Stark shift of 1-fluoroaziridine at 50 kV/cm

Treat 1-fluoroaziridine (SMILES FN1CC1) as a rigid rotor with principal axes a, b and c, ignoring nuclear spin and any torsion or inversion (whose tunnelling can average away a component of a real dipole). Its calculated dipole (B3LYP/def2-SVPD) is 2.52 D along the a axis and 1.03 D along the c axis. With no angular momentum about the field, a state is a function of the field's direction n = (x, y, z) in the frame (a, b, c). In GHz, with its rounded rotational constants, a coupling of 0.5034 per D·kV/cm and L = −i n×∇ on the unit sphere,

H = 17.6 L_x² + 7.57 L_y² + 6.5 L_z² − 63.4x − 25.9z.

Bound its lowest eigenvalue E, and how well 50 kV/cm orients the dipole. All claims are about this model, not about experiment.

Bounds, including derived ones and any figure marked "at least", are rounded outwards (lower ones down, upper ones up), and the field term's minimum is rounded down. Gaps and percentages come from the printed bounds.

The field term alone gives E ≥ −68.4863. To use the kinetic energy, take Barta's bound E ≥ min Hψ/ψ with ψ = exp(k·n). The linear part of this local energy is (14.07k_x − 63.4)x + (25.17k_z − 25.9)z, when k_y = 0, and the rest is −17.6(n×k)_x² − 7.57(n×k)_y² − 6.5(n×k)_z². Cancelling the linear part, with k ≈ (4.51, 0, 1.03), proves E ≥ −162, worse than before. The better choice k = (1.774, 0, 0.553) has

Hψ/ψ ≈ −38.44x − 11.981z − 2.315x² + 14.853xz − 25.838y² − 23.823z².

Add 26.14(x² + y² + z² − 1), which is zero, and complete the squares:

23.83(x + 0.3117z − 0.8067)² + 0.3018y² + 0.001822(z + 0.2263)² − 41.645.

Done in exact fractions, this gives E ≥ −41.65.

From above, k = (2.03, 0, 0.6) has |⟨n⟩| = coth 2|k| − 1/(2|k|) = 0.764217, with |k| = 2.11681, and energy (0.764217/2.11681)(7.035·2.03² + 12.585·0.6² − 63.4·2.03 − 25.9·0.6). Hence E ≤ −39.97.

For a convergent ladder, keep the spherical harmonics up to J, and within the rest replace the field term by its minimum, about −68.4863. That lowers H and leaves only shell J + 1 coupled; higher shells lie above 6.5(J + 2)(J + 3) − 68.4863. At J = 0 the coupled levels solve E = −63.4²/[3(−54.42 − E)] − 25.9²/[3(−43.32 − E)], the rest of shell 1 lies at −44.39, and the bound is the least of all these.

J | lower | Ritz (upper) | gap/|E| | time
0 | −75 | 0 | 187% | 5 ms
1 | −55 | −32 | 57% | 5 ms
2 | −41.2 | −39.2 | 5.0% | 6 ms
3 | −40.117 | −40.043 | 0.18% | 6 ms
4 | −40.0908 | −40.0891 | 0.0042% | 7 ms
5 | −40.090340 | −40.090321 | 4.7×10⁻⁵% | 10 ms
6 | −40.090337 | −40.090336 | 2.5×10⁻⁶% | 10 ms

So the exponentials miss E by 3.9% from below and 0.30% from above, and the ladder passes them at J = 2 and J = 3. Second-order perturbation theory, −(63.4²/14.07 + 25.9²/25.17)/3 = −104.1, is too low by at least 64. Harmonic libration about the field, with quanta 32.20 and 33.28, gives half their sum less 68.4863, or −35.75, too high by at least 4.3. Taken alone, the dipole along a gives [−37.185, −37.184] and the dipole along c gives [−7.3980, −7.3979]; their sum is too low by at least 4.4.

E is concave in the field, and its slope against the relative field is −√(63.4² + 25.9²)⟨cos⟩, for the angle between dipole and field. At 49.5 and 50.5 kV/cm it is at least −39.56973 and −40.61178, against at most −40.09033 midway. So (−39.56973 + 40.09033)/0.01 ≤ √(63.4² + 25.9²)⟨cos⟩ ≤ (−40.09033 + 40.61178)/0.01, and for 1-fluoroaziridine ⟨cos⟩ lies in [0.7601, 0.7614]. The last Ritz state has ⟨n⟩ = (0.731, 0, 0.221), uncertified, for a dipole along (0.926, 0, 0.378). The next eigenvalue of this H, 14.07 above E without a field, lies in [−0.5801332, −0.5801294] by the last row's matrices, which is 39.5102 to 39.5103 above it.

Gaps and ratios use the printed bounds unless stated. Intermediate decimals and uncertified values are each rounded from full precision, but the libration estimate uses the printed ones. The comparisons with E use the table's best bounds, which are tighter than the worked exponentials'.